Band minimum with Raman-type spin–orbit coupling, in a rectangular lattice with plane group pm

A spin-½ particle in the infinite plane has H = p² + 0.3 p₁σy + 0.05 σz + V, where p₁ and p₂ are the components of −i∇ along ∇x and across it (on the side of ∇y), and

V = −0.6 C₁ + 0.6 C₂ + 0.5 C₃
C₁ = cos y
C₂ = cos x cos y
C₃ = cos x sin y

The coordinates are the phases bᵢ·r of the cell's reciprocal basis, so ∇² = ∂x² + 1.5∂y², with energies in units of ħ²b₁²/2m. Reciprocal vectors G = (h, j) have integer entries, and |G|² = h² + 1.5j². Bound its least energy E₁ over all Bloch vectors. Γ is the point k = 0.

Bounds are rounded outwards (lower ones down, upper ones up), and squared distances are rounded up. Percentages come from the printed numbers.

Term by term V ≥ −(0.6×1 + 0.6×1 + 0.5×1) = −1.7, and subdividing the cell proves V ≥ v = −1.31. First bound E₀, the least energy of p² + V, whose eigenfunction is positive and so fully symmetric.

function | t = p² | mean square
f₁ = 1 | 0 | 1
f₂ = cos x | 1 | 1/2
f₃ = cos y | 1.5 | 1/2
f₄ = cos x cos y | 2.5 | 1/4
f₅ = cos x sin y | 2.5 | 1/4
f₆ = cos 2y | 6 | 1/2
f₇ = cos x cos 2y | 7 | 1/4
f₈ = cos x sin 2y | 7 | 1/4

C₁f₁ = f₃
C₂f₁ = f₄
C₃f₁ = f₅
Vf₁ = −0.6 f₃ + 0.6 f₄ + 0.5 f₅
C₁f₃ = (1/2) f₁ + (1/2) f₆
C₂f₃ = (1/2) f₂ + (1/2) f₇
C₃f₃ = (1/2) f₈
Vf₃ = −0.3 f₁ + 0.3 f₂ − 0.3 f₆ + 0.3 f₇ + 0.25 f₈

Orthogonal to f₁ and f₃, p² + V ≥ t + v ≥ 1 − 1.31 = −0.31. So E = −0.384 is a lower bound if the Schur complement of p² + V − E on f₁ and f₃ is nonnegative. Each other function lowers that by at most the product of its couplings over t + v − E, which leaves [[a, b], [b, c]], with
a = 0.384 − 0.1525/1.574 ≥ 0.2871
c = 0.942 − 0.045/0.074 − 0.045/5.074 − 0.038125/6.074 ≥ 0.3187
b = −0.3
As a > 0 and ac ≥ b², E₀ ≥ −0.384. From above, f₁ + u f₃ has energy (−0.6 u + 0.75 u²)/(1 + 0.5 u²), and u = 0.37 gives E₀ ≤ −0.111. More functions give −0.18344 ≤ E₀ ≤ −0.18343.

Without V the least energy is min [p² − √(0.09 p² + 0.0025)] = −0.05, so E₁ ≥ −1.3600. Multiplying the minimizing spinor plane wave by that eigenfunction gives E₁ ≤ E₀ − 0.05 ≤ −0.2334. Completing squares, H = (p₁ + 0.15σy)² + p₂² − 0.0225 + 0.05σz + V. A gauge field, even a matrix one, can't bring the kinetic energy below that of the spinor's modulus, so this diamagnetic inequality gives E₁ ≥ E₀ − 0.0225 − 0.05 ≥ −0.2560. Or give a share s of p² to the spin terms and the rest to V, and add the two parts' least energies. These rows include the best of s = 0.1, 0.2, …, 0.9:

s | spin part ≥ | lattice part ≥ | E₁ ≥
0.1 | −0.2278 | −0.2040 | −0.4318
0.3 | −0.0834 | −0.2617 | −0.3451
0.5 | −0.0589 | −0.3571 | −0.4160

V's symmetries, with the spin turned to match and time reversed for each reflection, leave 1/2 of the zone, a quadrilateral with corners X = (1/2, 0), X′ = (−1/2, 0), S = (1/2, 1/2) and S′ = (−1/2, 1/2). Keep 82 spinor waves, and use H ≥ p² − 0.3 |p| − 1.36 on the rest, with |p| ≥ |G| − max |k|, in a Schur complement at energy 0.7, to get a lower matrix. Cut the domain into cells, and let μ be the lower matrix's least eigenvalue at k, which is at most the lowest band there. For any point c, μ − |k − c|² is concave in k, so its least value at the corners bounds the whole cell. With rounded entries, eight triangles give E₁ ≥ −0.2604:

corners | μ there | c | squared distance to c | least difference
(0, 0), X′, (−1/4, 1/8) | −0.2359, −0.1379, −0.1995 | (−0.15, 0) | 0.0225, 0.1225, 0.0335 | −0.2604
(0, 0), (−1/4, 1/8), (0, 1/4) | −0.2359, −0.1995, −0.1787 | (−0.06, 0.05) | 0.0074, 0.0446, 0.0636 | −0.2441
(0, 1/4), X′, S′ | −0.1787, −0.1379, −0.0276 | (−0.25, 0.18) | 0.0699, 0.1111, 0.2161 | −0.2490
(0, 1/4), (0, 1/2), S′ | −0.1787, −0.1001, −0.0276 | (−0.14, 0.32) | 0.0270, 0.0682, 0.1782 | −0.2058
(0, 1/4), S, (0, 1/2) | −0.1787, −0.0276, −0.1001 | (0.14, 0.32) | 0.0270, 0.1782, 0.0682 | −0.2058
(1/4, 1/8), (0, 0), (0, 1/4) | −0.1995, −0.2359, −0.1787 | (0.06, 0.05) | 0.0446, 0.0074, 0.0636 | −0.2441
X, (0, 0), (1/4, 1/8) | −0.1379, −0.2359, −0.1995 | (0.15, 0) | 0.1225, 0.0225, 0.0335 | −0.2604
X, S, (0, 1/4) | −0.1379, −0.0276, −0.1787 | (0.25, 0.18) | 0.1111, 0.2161, 0.0699 | −0.2490

Ritz's value at Γ gives E₁ ≤ −0.235881. The slack is the distance to the best upper bound, as a share of E₀ − E₁ ≈ 0.0525. Now bisect the worst cell repeatedly, each half keeping its parent's bound if that is better. Here the corner values and distances aren't rounded.

method | E₁ ≥ | slack | time
diamagnetic | −0.2560 | 38% | –
sharing, s = 0.3 | −0.3451 | 208% | –
two triangles | −0.4346 | 379% | 13 ms
eight triangles | −0.2590 | 44% | 74 ms
30 triangles | −0.23659 | 1.4% | 0.3 s
120 triangles | −0.235884 | 0.0057% | 1.2 s

So −0.235884 ≤ E₁ ≤ −0.235881. The spin terms gain between 1.04 and 1.05 times what they do without V. At other couplings:

spin–orbit terms times | E₀ − E₁ | without V | a near-best k
0.5 | [0.0505, 0.0506] | 0.0500 | (0, 0)
1 | [0.0524, 0.0525] | 0.0500 | (0, 0)
1.5 | [0.0651, 0.0652] | 0.0630 | (0.19, 0)